A Schur complement for the Bose–Hubbard model on the complete graph of five sites

The bonds ⟨ij⟩ are 1–2, 1–3, 1–4, 1–5, 2–3, 2–4, 2–5, 3–4, 3–5, 4–5. N bosons have H = −Σ t(bᵢ†bⱼ + bⱼ†bᵢ) + Σ U nᵢ(nᵢ − 1)/2. Enclose the lowest eigenvalue E₀ for
  (a) N = 6; t = 3; U = −1
  (b) N = 6; t = 1; U = 8

Bounds, including intermediate ones, are rounded outwards (lower ones down, upper ones up). Percentages come from the rounded numbers as printed.

(a) Use the symmetric wavefunction ψ of the N positions, labelled by the sites' occupations. A hop from a site with n bosons then carries a factor n. No off-diagonal element is positive, so by Perron–Frobenius some ground state is nonnegative and has every symmetry. Up to the site permutations (1 2 3 4 5) and (1 2), the amplitudes (with their weights) are ψ₁ on 60000 (5), ψ₂ on 51000 (120), ψ₃ on 42000 (300), ψ₄ on 41100 (900), ψ₅ on 33000 (200), ψ₆ on 32100 (3600), ψ₇ on 31110 (2400), ψ₈ on 22200 (900), ψ₉ on 22110 (5400), ψ₁₀ on 21111 (1800). The weight w counts the configurations that share an amplitude, times N!/Π nᵢ!. H is symmetric for the squared norm Σ wψ², and ⟨H⟩ = Σ wψ(Hψ)/Σ wψ². On the amplitudes, H acts as
  (Hψ)₁ = −15ψ₁ − 72ψ₂
  (Hψ)₂ = −3ψ₁ − 19ψ₂ − 15ψ₃ − 45ψ₄
  (Hψ)₃ = −6ψ₂ − 7ψ₃ − 18ψ₄ − 12ψ₅ − 36ψ₆
  (Hψ)₄ = −6ψ₂ − 6ψ₃ − 18ψ₄ − 24ψ₆ − 24ψ₇
  (Hψ)₅ = −18ψ₃ − 6ψ₅ − 54ψ₆
  (Hψ)₆ = −3ψ₃ − 6ψ₄ − 3ψ₅ − 25ψ₆ − 12ψ₇ − 9ψ₈ − 18ψ₉
  (Hψ)₇ = −9ψ₄ − 18ψ₆ − 12ψ₇ − 27ψ₉ − 9ψ₁₀
  (Hψ)₈ = −36ψ₆ − 3ψ₈ − 36ψ₉
  (Hψ)₉ = −12ψ₆ − 12ψ₇ − 6ψ₈ − 32ψ₉ − 12ψ₁₀
  (Hψ)₁₀ = −12ψ₇ − 36ψ₉ − 25ψ₁₀

Single out ψ₉, which has the lowest diagonal entry. Call its index a, and write Hₐₖ for the coefficient of ψₖ in (Hψ)ₐ. The block Q of the other amplitudes has no positive off-diagonal element. So for any positive vector u, it exceeds the diagonal matrix of the ratios dₖ = (Qu)ₖ/uₖ by a sum of squares. Eliminating those amplitudes then proves H ≥ E, if E is below every dₖ and Σₖ HₐₖHₖₐ/(dₖ − E) ≤ Hₐₐ − E. With u = (40, 33, 29, 28, 28, 26, 25, 25, 23) the ratios are −372/5, −74, −2177/29, −75, −1047/14, −757/13, −1227/25, −1011/25, −875/23, and E = −75.12 passes:
  216/(−757/13 + 75.12) + 324/(−1227/25 + 75.12) + 216/(−1011/25 + 75.12) + 432/(−875/23 + 75.12) ≤ 43.1116 ≤ −32 + 75.12 = 43.12.

For an upper bound, ψ = (10, 8, 7, 7, 7, 6, 6, 6, 6, 6) has Hψ = (−726, −602, −523, −504, −492, −468, −459, −450, −444, −438) and ⟨H⟩ = (−36300 − 577920 − 1098300 − 3175200 − 688800 − 10108800 − 6609600 − 2430000 − 14385600 − 4730400)/(500 + 7680 + 14700 + 44100 + 9800 + 129600 + 86400 + 32400 + 194400 + 64800) ≤ −75.0212. Second-order perturbation theory, Hₐₐ − Σₖ HₐₖHₖₐ/(Hₖₖ − Hₐₐ), gives −32 − 216/7 − 81/5 − 216/29 − 432/7 ≈ −148.220, provably too low.

Hence −75.12 ≤ E₀ ≤ −75.0212, a gap of 0.16% of the trial energy's depth below the best unsymmetrized configuration (at −15). Numerically (uncertified) E₀ ≈ −75.0867, so the upper bound has 66% of the slack.

(b) Now
  (Hψ)₁ = 120ψ₁ − 24ψ₂
  (Hψ)₂ = −ψ₁ + 77ψ₂ − 5ψ₃ − 15ψ₄
  (Hψ)₃ = −2ψ₂ + 56ψ₃ − 6ψ₄ − 4ψ₅ − 12ψ₆
  (Hψ)₄ = −2ψ₂ − 2ψ₃ + 44ψ₄ − 8ψ₆ − 8ψ₇
  (Hψ)₅ = −6ψ₃ + 48ψ₅ − 18ψ₆
  (Hψ)₆ = −ψ₃ − 2ψ₄ − ψ₅ + 25ψ₆ − 4ψ₇ − 3ψ₈ − 6ψ₉
  (Hψ)₇ = −3ψ₄ − 6ψ₆ + 21ψ₇ − 9ψ₉ − 3ψ₁₀
  (Hψ)₈ = −12ψ₆ + 24ψ₈ − 12ψ₉
  (Hψ)₉ = −4ψ₆ − 4ψ₇ − 2ψ₈ + 6ψ₉ − 4ψ₁₀
  (Hψ)₁₀ = −4ψ₇ − 12ψ₉

Single out ψ₁₀. With u = (1, …, 1) the ratios are 96, 56, 32, 24, 24, 8, 3, 0, −4, and E = −9.67 passes:
  12/(3 + 9.67) + 48/(−4 + 9.67) ≤ 9.4128 ≤ 9.67.

With u = (1, 1, 1, 1, 1, 2, 3, 3, 5) the ratios are 96, 56, 20, 0, 6, −5/2, 1, −4, 4/5, and E = −7.34 passes:
  12/(1 + 7.34) + 48/(4/5 + 7.34) ≤ 7.3357 ≤ 7.34.

For an upper bound, ψ = (0, 0, 1, 1, 1, 2, 4, 3, 6, 12) has Hψ = (0, −20, 22, −6, 6, −15, −21, −24, −42, −88) and ⟨H⟩ = (6600 − 5400 + 1200 − 108000 − 201600 − 64800 − 1360800 − 1900800)/(300 + 900 + 200 + 14400 + 38400 + 8100 + 194400 + 259200) ≤ −7.0432. Second-order perturbation theory gives −4/7 − 8 ≈ −8.571, provably too low.

Hence −7.34 ≤ E₀ ≤ −7.0432, a gap of 2.0% of the trial energy's depth below the best unsymmetrized configuration (at 8). Numerically E₀ ≈ −7.0658, so the lower bound has 92% of the slack.